Density-matrix bounds for triplet BP as its bond stretches, (8e, 8o)

The bond length is set to r = 1.5, 1.74, 2.1, 2.5, 3, 3.5 and 4.3 Å. At each point H is the Coulomb Hamiltonian of 8 electrons in the 8 natural orbitals of a ³B₁ CASSCF/cc-pVTZ solution, with 6 inner orbitals (4 a₁, 1 b₁, 1 b₂) kept full. The orbitals are instead those of ³A₂ at 2.5, 3, 3.5 and 4.3 Å. This finite model is defined by its integrals in double precision, and its lower bounds say nothing about the continuum.

Orbitals at 1.74 Å (C2v labels; main atomic weights):
1 (a₁): σ; P 3s 65%, B 2s 17%
2 (a₁): σ; P 3p 54%, B 2s 26%
3 (b₂): π; P 3p 65%, B 2p 34%
4 (a₁): σ on B; B 2p 55%, B 2s 36%
5 (b₁): π; P 3p 67%, B 2p 32%
6 (b₂): π*; B 2p 63%, P 3p 34%
7 (b₁): π*; B 2p 58%, P 3p 31%, non-valence 11%
8 (a₁): σ*; P 3p 34%, B 2p 23%, B 2s 17%, non-valence 14%

E(r) is H's lowest triplet eigenvalue, in millihartree (mEh) from −365.304 hartree. The correlation energy will mean its depth below Φ, the high-spin determinant of these orbitals with most weight in that state. How do the lower bounds hold up along this path, and what do they prove about its shape?

Energy bounds are rounded outwards (lower ones down, upper ones up). The gaps and percentages that follow come from the printed numbers.

⟨H⟩ is linear in the one- and two-electron density matrices (the moments), so its minimum under conditions that every state obeys is a lower bound, here certified in interval arithmetic. The minimizing moments are called the optimum. With annihilators a, occupations n = a†a and their total N, ⟨B†B⟩ ≥ 0 for any linear combination B of monomials aa (D), a†a† (Q) or a†a (G). For aaa (T1) or a†aa (T2), the three-electron terms cancel in ⟨B†B + BB†⟩ ≥ 0. With S_z = S = 1, the sum rules are ⟨X(N↑ − 5)⟩ = ⟨X(N↓ − 3)⟩ = ⟨XS₊⟩ = 0 for X = 1 or a†a.

Full CI gives the trial state Ψ, which is numerically exact, so the gaps below are the lower bounds' own slack.
r | state | natural occupations | weight of Φ | correlation energy | E ≤
1.5 Å | ³B₁ | 1.99 1.95 1.94 1.00 0.99 0.06 0.04 0.02 | 0.93 | 68.1 | −28.298
1.74 Å | ³B₁ | 1.99 1.95 1.92 1.00 0.99 0.09 0.04 0.03 | 0.91 | 78.6 | −78.651
2.1 Å | ³B₁ | 1.99 1.92 1.88 1.01 0.97 0.13 0.06 0.05 | 0.86 | 98.5 | −46.70
2.5 Å | ³A₂ | 1.99 1.92 1.84 1.00 1.00 0.10 0.07 0.07 | 0.87 | 74.6 | −19.302
3 Å | ³A₂ | 2.00 1.89 1.70 1.00 1.00 0.29 0.06 0.06 | 0.76 | 93.5 | 8.658
3.5 Å | ³A₂ | 2.00 1.89 1.42 1.00 1.00 0.58 0.06 0.06 | 0.57 | 127 | 20.631
4.3 Å | ³A₂ | 2.00 1.89 1.16 1.00 1.00 0.84 0.06 0.06 | 0.40 | 176 | 24.750
At 3.5 Å and 4.3 Å, Φ is a poor reference. It may lie well above the Hartree–Fock determinant, which would make the relative gaps there look smaller.

Lower bounds, with each gap as a share of the correlation energy:
r | DQ | DQG | DQG+T1 | DQG+T1+T2
1.5 Å | −560 (781%) | −48.6 (30%) | −36.80 (12%) | −28.980 (1.0%)
1.74 Å | −747 (850%) | −101.4 (29%) | −89.60 (14%) | −79.711 (1.3%)
2.1 Å | −1010 (978%) | −75.5 (29%) | −63.67 (17%) | −49.15 (2.5%)
2.5 Å | −1142 (1505%) | −33.53 (19%) | −27.28 (11%) | −19.720 (0.56%)
3 Å | −1324 (1425%) | −3.58 (13%) | 1.53 (7.6%) | 8.381 (0.30%)
3.5 Å | −1462 (1167%) | 10.39 (8.1%) | 14.55 (4.8%) | 20.490 (0.11%)
4.3 Å | −1622 (936%) | 15.28 (5.4%) | 18.97 (3.3%) | 24.389 (0.21%)
mean seconds | 0.3 | 0.5 | 1.0 | 8.7

Next is the DQG optimum, uncertified. An eigenvalue is the least value of a condition's mean square over B with coefficients of norm 1 (– if above −10⁻⁵). At 1.5 Å, 1.74 Å and 2.1 Å another triplet is so close that the optimum may resemble a mixture of states.
r | DQG gap | largest difference from Ψ's occupations | T1 eigenvalue | T2 eigenvalue | gap closed by T1
1.5 Å | 20.302 | 0.29 | −0.017 | −0.023 | 58%
1.74 Å | 22.749 | 0.33 | −0.022 | −0.028 | 52%
2.1 Å | 28.8 | 0.41 | −0.033 | −0.036 | 41%
2.5 Å | 14.228 | 0.11 | −0.017 | −0.033 | 44%
3 Å | 12.238 | 0.078 | −0.021 | −0.044 | 42%
3.5 Å | 10.241 | 0.066 | −0.027 | −0.058 | 41%
4.3 Å | 9.47 | 0.071 | −0.028 | −0.062 | 39%

At 1.74 Å, Ψ has the leading weights |22211000⟩ 0.909, |22011200⟩ 0.019, |22110110⟩ 0.012 (digits are occupations of that point's natural orbitals, in order). The DQG optimum violates T1, for example on orbitals 3 [π] and 6 [π*]. For B = a₆↑a₃↓a₃↑ (braces are anticommutators), {B†, B} = n₃↑n₃↓n₆↑ + (1−n₃↑)(1−n₃↓)(1−n₆↑) = 1 − n₃↑ − n₃↓ − n₆↑ + n₃↑n₃↓ + n₃↑n₆↑ + n₃↓n₆↑ has the mean 0.005 in Ψ, but −0.010 in that optimum. Alone, this inequality gains next to nothing.

That optimum also violates T2, for example on orbitals 3, 5 [π] and 6, 7 [π*]. Take B₁ = a†₅↑a₃↓a₃↑ and B₂ = a†₇↑a₆↑a₃↓.
rounded mean of | Ψ | DQG
{B₁†, B₁} = n₃↑n₃↓(1−n₅↑) + (1−n₃↑)(1−n₃↓)n₅↑ = n₅↑ + n₃↑n₃↓ − n₃↑n₅↑ − n₃↓n₅↑ | 0.030 | 0.033
{B₂†, B₂} = n₃↓n₆↑(1−n₇↑) + (1−n₃↓)(1−n₆↑)n₇↑ | 0.021 | 0.008
{B₁†, B₂} = −[n₃↓ + (1−n₃↓)]a†₃↑a†₇↑a₆↑a₅↑ = −a†₃↑a†₇↑a₆↑a₅↑ | −0.020 | −0.030
In the last column the cross term's size exceeds the Cauchy–Schwarz limit √(0.033×0.008) = 0.016. For B = B₁ + B₂, ⟨B†B + BB†⟩ = 0.033 + 0.008 − 2×0.030 = −0.019, against 0.011 in Ψ. Alone, this 2×2 block gains next to nothing.

At 2.1 Å, where the DQG gap is largest in mEh, Ψ has the leading weights |22211000⟩ 0.862, |22011200⟩ 0.027, |22110110⟩ 0.015. The DQG optimum violates T1, for example on orbitals 5 [π] and 7 [π*]. For B = a₇↑a₅↓a₅↑, {B†, B} = n₅↑n₅↓n₇↑ + (1−n₅↑)(1−n₅↓)(1−n₇↑) = 1 − n₅↑ − n₅↓ − n₇↑ + n₅↑n₅↓ + n₅↑n₇↑ + n₅↓n₇↑ has the mean 0.009 in Ψ, but −0.020 in that optimum. Alone, this inequality gives E ≥ −75.3, closing 0.7% of the gap.

That optimum also violates T2, for example on orbitals 3, 5 [π] and 6, 7 [π*]. Take B₁ = a†₆↑a₅↓a₅↑, B₂ = a†₆↑a₇↑a₅↓ and B₃ = a†₃↑a₅↓a₅↑.
rounded mean of | Ψ | DQG
{B₁†, B₁} = n₅↑n₅↓(1−n₆↑) + (1−n₅↑)(1−n₅↓)n₆↑ = n₆↑ + n₅↑n₅↓ − n₅↑n₆↑ − n₅↓n₆↑ | 0.016 | 0.252
{B₂†, B₂} = n₅↓(1−n₆↑)n₇↑ + (1−n₅↓)n₆↑(1−n₇↑) | 0.067 | 0.044
{B₃†, B₃} = (1−n₃↑)n₅↑n₅↓ + n₃↑(1−n₅↑)(1−n₅↓) | 0.025 | 0.024
{B₁†, B₂} = −[n₅↓(1−n₆↑) − (1−n₅↓)n₆↑]a†₅↑a₇↑ = −(n₅↓ − n₆↑)a†₅↑a₇↑ | −0.009 | −0.049
{B₁†, B₃} = −[n₅↑n₅↓ − (1−n₅↑)(1−n₅↓)]a†₃↑a₆↑ = (1 − n₅↑ − n₅↓)a†₃↑a₆↑ | −0.005 | 0.034
{B₂†, B₃} = −[n₅↓ + (1−n₅↓)]a†₃↑a†₇↑a₆↑a₅↑ = −a†₃↑a†₇↑a₆↑a₅↑ | 0.030 | 0.037
For B = B₁ + 2B₂ − 2B₃, the last column gives ⟨B†B + BB†⟩ = 0.252 + 4×0.044 + 4×0.024 − 4×0.049 − 4×0.034 − 8×0.037 = −0.104, against 0.128 in Ψ. Alone, this 3×3 block gains next to nothing.

At 4.3 Å, Ψ has the leading weights |22211000⟩ 0.400, |22111100⟩ 0.294, |22011200⟩ 0.251. The DQG optimum violates T2, for example on orbitals 2 [B 2sσ], 3 [σ] and 6 [σ*]. Take B₁ = a†₂↑a₃↑a₂↓ and B₂ = a†₂↑a₆↑a₂↓.
rounded mean of | Ψ | DQG
{B₁†, B₁} = (1−n₂↑)n₂↓n₃↑ + n₂↑(1−n₂↓)(1−n₃↑) = n₂↑ − n₂↑n₂↓ − n₂↑n₃↑ + n₂↓n₃↑ | 0.000 | −0.001
{B₂†, B₂} = (1−n₂↑)n₂↓n₆↑ + n₂↑(1−n₂↓)(1−n₆↑) | 0.000 | −0.007
{B₁†, B₂} = [(1−n₂↑)n₂↓ − n₂↑(1−n₂↓)]a†₃↑a₆↑ = −(n₂↑ − n₂↓)a†₃↑a₆↑ | 0.000 | −0.019
The last column's −0.007 for B₂ is already impossible, and the cross term makes it worse. For B = B₁ + B₂, ⟨B†B + BB†⟩ = −0.001 − 0.007 − 2×0.019 = −0.046, against 0.000 in Ψ. Alone, this 2×2 block, the better of two tried, gives E ≥ 15.54, closing 2.7% of the gap.

One point's lower bound and another's upper bound enclose E(4.3 Å) − E(1.74 Å), which the trial energies put at 103.401.
conditions | at least | at most | width over that
DQG | 15.28 − (−78.651) = 93.931 | 24.750 − (−101.4) = 126.15 | 31%
DQG+T1 | 18.97 − (−78.651) = 97.621 | 24.750 − (−89.60) = 114.35 | 16%
DQG+T1+T2 | 24.389 − (−78.651) = 103.04 | 24.750 − (−79.711) = 104.461 | 1.4%
DQG proves that 1.74 Å is the lowest of these points in this orbital space, whereas DQ cannot rule out 1.5 Å, 2.1 Å, 2.5 Å, 3 Å, 3.5 Å or 4.3 Å.